Envelope bounds from Coulomb and oscillator tangents

A particle in four dimensions has H = −∇² + V with V = (1/2) ln r (ħ²/2m = 1). E(n, ℓ) is the level with n radial nodes and angular momentum ℓ. Enclose E(0, 2), E(1, 0) and E(2, 1).

Bounds are rounded outwards (lower ones down, upper ones up). Percentage gaps come from the rounded numbers as printed.

Here V′ = 1/(2r), and
  (r²V′)′ = 1/2 ≥ 0
  (V′/r)′ = −1/r³ ≤ 0
So V is convex in −1/r and concave in r². It lies above each tangent A − Z/r, with levels A − Z²/(2n + 2ℓ + 3)², and below each tangent B + ω²r², with levels B + ω(4n + 2ℓ + 4).

E(0, 2). The best Coulomb contact solves r³V′ = 49/2, near r = 7.00. At r = 7, Z = r²V′ = 7/2 and A = V + rV′ = 1/2 + (1/2) ln 7, so E ≥ 1/2 + (1/2) ln 7 − (1/2)² = 1/4 + (1/2) ln 7 > 1.222. For the oscillator r³V′ = 32 near 8.00. At r = 8, ω² = V′/(2r) = 1/256 and B = V − rV′/2 = (1/2) ln 8 − 1/4, so E ≤ (1/2) ln 8 − 1/4 + 8√(1/256) = 1/4 + (1/2) ln 8 < 1.290.

E(1, 0). The best Coulomb contact solves r³V′ = 25/2, near r = 5.00. At r = 5, Z = r²V′ = 5/2 and A = V + rV′ = 1/2 + (1/2) ln 5, so E ≥ 1/2 + (1/2) ln 5 − (1/2)² = 1/4 + (1/2) ln 5 > 1.054. For the oscillator r³V′ = 32 near 8.00. At r = 8, ω² = V′/(2r) = 1/256 and B = V − rV′/2 = (1/2) ln 8 − 1/4, so E ≤ (1/2) ln 8 − 1/4 + 8√(1/256) = 1/4 + (1/2) ln 8 < 1.290.

E(2, 1). The best Coulomb contact solves r³V′ = 81/2, near r = 9.00. At r = 9, Z = r²V′ = 9/2 and A = V + rV′ = 1/2 + (1/2) ln 9, so E ≥ 1/2 + (1/2) ln 9 − (1/2)² = 1/4 + (1/2) ln 9 > 1.348. For the oscillator r³V′ = 98 near 14.0. At r = 14, ω² = V′/(2r) = 1/784 and B = V − rV′/2 = (1/2) ln 14 − 1/4, so E ≤ (1/2) ln 14 − 1/4 + 14√(1/784) < 1.570.

The bounds, and their gap as a share of the state's kinetic energy, are
level | lower | upper | numerical (uncertified) | kinetic energy (uncertified) | gap
E(0, 2) | 1.222 | 1.290 | 1.2522 | 0.250 | 27%
E(1, 0) | 1.054 | 1.290 | 1.1780 | 0.250 | 94%
E(2, 1) | 1.348 | 1.570 | 1.4633 | 0.250 | 89%